Building Bazley's bound for ¹A₁, ³B₂ and ¹B₂ in two electrons on charges 3/2, 1/2 and 3/2 (isosceles triangle with apex angle 90°, R = 1.25 bohr)

Two electrons move in the continuum around fixed point charges: X(1) and X(3) are each a distance R from X(2), at an angle of 90°, where R = 1.25. In atomic units Ĥ = h₁ + h₂ + 1/r₁₂, with h = −∇²/2 − (3/2)/r_X(1) − (1/2)/r_X(2) − (3/2)/r_X(3). Energies omit the Coulomb energy among the centres, 2·(3/4)/1.25 + (9/4)/1.768 ≈ 2.473. The point group is C2v, with X(1) at (0, 0.88, −0.13), X(2) at (0, 0, 0.76) and X(3) at (0, −0.88, −0.13). In each of the sectors ¹A₁ (totally symmetric), ³B₂ (transforming like y) and ¹B₂, the levels are E₀ ≤ E₁ ≤ …, with each multiplet counted once. Which configurations carry the lower bound on E₀?

Bounds are rounded outwards (lower ones down, upper ones up). Gaps and percentages come from the printed numbers.

The states of h below −0.286 are counted by the eigenvalues above 1 of its Birman–Schwinger kernel. Expanding that in 1518 Sturmians, with a bound on the rest, shows that eigenvalue number 31 is at most 0.969, so there are only 30: 13×a₁ + 7×b₂ + 7×b₁ + 3×a₂. Gaussian orbitals |i⟩ approximate those, and 3×a₁ + 2×b₂ + a₂ + b₁ more, marked °, allow for correlation. Bounds on their residuals prove h ≥ Σ eᵢ|i⟩⟨i| − 0.286(1 − P), where P projects on all 37. These are the main ones used below, with their radius about the centre of charge, their mean inverse distance from each kind of centre (which shows where they sit) and their e:

orbital | √⟨r²⟩ | ⟨1/r_X(1)⟩ | ⟨1/r_X(2)⟩ | e
1a₁ | 1.14 | 1.11 | 0.95 | −2.6245
1b₂ | 1.45 | 1.13 | 0.71 | −1.9129
2a₁ | 1.94 | 0.60 | 0.81 | −1.2556
3a₁ | 2.9 | 0.45 | 0.44 | −0.9542
4a₁ | 2.7 | 0.51 | 0.46 | −0.7758
2b₂ | 3.6 | 0.41 | 0.36 | −0.7398
3b₂ | 3.2 | 0.40 | 0.38 | −0.6989
7a₁ | 5.7 | 0.25 | 0.24 | −0.4909
8a₁ | 5.8 | 0.26 | 0.25 | −0.4220
4b₂ | 6.6 | 0.22 | 0.21 | −0.4025
13a₁ | 9.3 | 0.15 | 0.15 | −0.2986
14a₁° | 3.1 | 1.00 | 0.69 | −0.1775
9b₂° | 3.3 | 0.96 | 0.58 | −0.0997
16a₁° | 3.9 | 0.79 | 0.61 | 0.0355

Without repulsion a configuration has its bare energy, the sum of its e. A state with an electron outside P is only known to lie above −2.6245 − 0.286 = −2.9105, a ceiling on every bound from these orbitals. Bazley's projection restores part of the repulsion: by Cauchy–Schwarz, 1/r₁₂ is at least the operator that is (Q r₁₂ Q)⁻¹ on a set Q of configurations and 0 elsewhere, so that replacement lowers every level. A bound is set either by an eigenvalue of the matrix inside Q or by something left outside. Q starts from the lowest configuration. Each later step adds the lowest one outside if that holds the bound down, and otherwise the one that gains most at that step. The first few give a certificate: with their bare energies D on a diagonal and a rounded matrix M ≥ Q r₁₂ Q, completing squares in D + M⁻¹ − x leaves as many negative ones as there are eigenvalues below x. That is done with the exact M⁻¹ and shown rounded, without terms under 0.0005, and rounding M and x can leave it a little below the table's row for the same configurations. The conclusions use each table's last row, and not these short certificates.

¹A₁ has 16·17/2 (a₁⊗a₁) + 9·10/2 (b₂⊗b₂) + 8·9/2 (b₁⊗b₁) + 4·5/2 (a₂⊗a₂) = 227 configurations. From above, 256 correlated Gaussians give −4.4522, which leaves 0.7968 to recover from bare (1a₁)².

added to Q | its bare energy | bound set by | E₀ ≥ | recovered
(1a₁)² | −2.6245 − 2.6245 = −5.2490 | Q's matrix | −4.5684 | 85.4%
(1b₂)² | −1.9129 − 1.9129 = −3.8258 | Q's matrix | −4.5470 | 88.1%
1a₁ 3a₁ | −2.6245 − 0.9542 = −3.5787 | Q's matrix | −4.5324 | 89.9%
1a₁ 16a₁° | −2.6245 + 0.0355 = −2.5890 | Q's matrix | −4.5250 | 90.9%
1a₁ 7a₁ | −2.6245 − 0.4909 = −3.1154 | Q's matrix | −4.5191 | 91.6%
1a₁ 13a₁ | −2.6245 − 0.2986 = −2.9231 | Q's matrix | −4.5133 | 92.3%
(2a₁)² | −1.2556 − 1.2556 = −2.5112 | Q's matrix | −4.5107 | 92.7%
all 227 |  | Q's matrix | −4.4810 | 96.4%

For the first three, with x = −4.534:

rows of M | rows of M⁻¹, to four decimals | diagonal of D + M⁻¹ − x
1.470  −0.379  −0.363 | 0.7382  0.1452  0.0832 | 0.0232
−0.379  1.826  0.177 | 0.1452  0.5794  −0.0171 | 1.2876
−0.363  0.177  2.913 | 0.0832  −0.0171  0.3547 | 1.3100

The quadratic form is about 1.310(v₃ + 0.063v₁ − 0.013v₂)² + 1.287(v₂ + 0.114v₁)² + 0.0013v₁². Outside Q nothing is below 1a₁ 2a₁ at −3.8801, so E₀ ≥ −4.534, against the table's −4.5324.

³B₂ has 16·9 (a₁⊗b₂) + 8·4 (b₁⊗a₂) = 176 configurations. From above, 256 correlated Gaussians give −4.0025, which leaves 0.5349 to recover from bare 1a₁ 1b₂.

added to Q | its bare energy | bound set by | E₀ ≥ | recovered
1a₁ 1b₂ | −2.6245 − 1.9129 = −4.5374 | Q's matrix | −4.0502 | 91.1%
1b₂ 3a₁ | −1.9129 − 0.9542 = −2.8671 | Q's matrix | −4.0427 | 92.5%
1b₂ 4a₁ | −1.9129 − 0.7758 = −2.6887 | Q's matrix | −4.0388 | 93.2%
1b₂ 14a₁° | −1.9129 − 0.1775 = −2.0904 | Q's matrix | −4.0358 | 93.8%
1a₁ 2b₂ | −2.6245 − 0.7398 = −3.3643 | Q's matrix | −4.0329 | 94.3%
1a₁ 9b₂° | −2.6245 − 0.0997 = −2.7242 | Q's matrix | −4.0297 | 94.9%
1b₂ 8a₁ | −1.9129 − 0.4220 = −2.3349 | Q's matrix | −4.0272 | 95.4%
all 176 |  | Q's matrix | −4.0100 | 98.6%

For the first three, with x = −4.042:

rows of M | rows of M⁻¹, to four decimals | diagonal of D + M⁻¹ − x
2.06  −0.35  −0.25 | 0.4998  0.0555  0.0409 | 0.0044
−0.35  3.12  0.04 | 0.0555  0.3267  0.0003 | 1.5016
−0.25  0.04  3.00 | 0.0409  0.0003  0.3367 | 1.6900

The quadratic form is about 1.690(v₃ + 0.024v₁)² + 1.502(v₂ + 0.037v₁)² + 0.0014v₁². Outside Q nothing is below 1a₁ 2b₂ at −3.3643, so E₀ ≥ −4.042, against the table's −4.0388.

¹B₂ has 16·9 (a₁⊗b₂) + 8·4 (b₁⊗a₂) = 176 configurations. From above, 256 correlated Gaussians give −3.6237, which leaves 0.9137 to recover from bare 1a₁ 1b₂.

added to Q | its bare energy | bound set by | E₀ ≥ | recovered
1a₁ 1b₂ | −2.6245 − 1.9129 = −4.5374 | Q's matrix | −3.7647 | 84.6%
1a₁ 2b₂ | −2.6245 − 0.7398 = −3.3643 | Q's matrix | −3.7536 | 85.8%
1a₁ 9b₂° | −2.6245 − 0.0997 = −2.7242 | Q's matrix | −3.7424 | 87.0%
1b₂ 4a₁ | −1.9129 − 0.7758 = −2.6887 | Q's matrix | −3.7353 | 87.8%
1b₂ 14a₁° | −1.9129 − 0.1775 = −2.0904 | Q's matrix | −3.7279 | 88.6%
1b₂ 8a₁ | −1.9129 − 0.4220 = −2.3349 | Q's matrix | −3.7214 | 89.3%
1a₁ 4b₂ | −2.6245 − 0.4025 = −3.0270 | Q's matrix | −3.7157 | 89.9%
all 176 |  | Q's matrix | −3.6768 | 94.2%

For the first three, with x = −3.744:

rows of M | rows of M⁻¹, to four decimals | diagonal of D + M⁻¹ − x
1.295  −0.333  −0.234 | 0.8102  0.0884  0.0845 | 0.0168
−0.333  3.481  −0.447 | 0.0884  0.3031  0.0576 | 0.6828
−0.234  −0.447  2.712 | 0.0845  0.0576  0.3855 | 1.4053

The quadratic form is about 1.405(v₃ + 0.060v₁ + 0.041v₂)² + 0.680(v₂ + 0.125v₁)² + 0.0011v₁². Outside Q nothing is below 1a₁ 3b₂ at −3.3234, so E₀ ≥ −3.744, against the table's −3.7424.

Taking out of the full Q every configuration with an orbital of one symmetry lowers the bounds by:

orbitals | ¹A₁ | ³B₂ | ¹B₂
a₁ | 0.7680 (to bare (1a₁)²) | 0.5274 (to bare 1a₁ 1b₂) | 0.8606 (to bare 1a₁ 1b₂)
b₂ | 0.0290 | 0.5274 (to bare 1a₁ 1b₂) | 0.8606 (to bare 1a₁ 1b₂)
b₁ | 0.0084 | 0.0019 | 0.0094
a₂ | 0.0009 | 0.0019 | 0.0094

The full bounds took 24 s. In the vector that attains each (uncertified), the slack comes from the projected repulsion and from replacing h by e. Those two parts reach from the unrounded bound up to that vector's own true energy, and so need not add up to the gap to the Gaussians' upper bound. That gap is also given relative to the ionization energy (the ion's ground energy, from a separate trial function, less this level's upper bound: −2.624 + 4.452 = 1.828 for ¹A₁, −2.624 + 4.002 = 1.378 for ³B₂, −2.624 + 3.623 = 0.999 for ¹B₂).

sector | leading weights | true − projected repulsion | ⟨h₁ + h₂⟩ − bare | gap
¹A₁ | (1a₁)² 0.965, (1b₂)² 0.019, 1a₁ 3a₁ 0.0097 | 0.7404 − 0.7089 = 0.0315 | 0.0032 | 0.0288 (1.6%)
³B₂ | 1a₁ 1b₂ 0.990, 1a₁ 2b₂ 0.0026, 1b₂ 3a₁ 0.0023 | 0.5173 − 0.5113 = 0.0060 | 0.0026 | 0.0075 (0.54%)
¹B₂ | 1a₁ 1b₂ 0.944, 1a₁ 2b₂ 0.030 | 0.8355 − 0.7786 = 0.0569 | 0.0110 | 0.0531 (5.3%)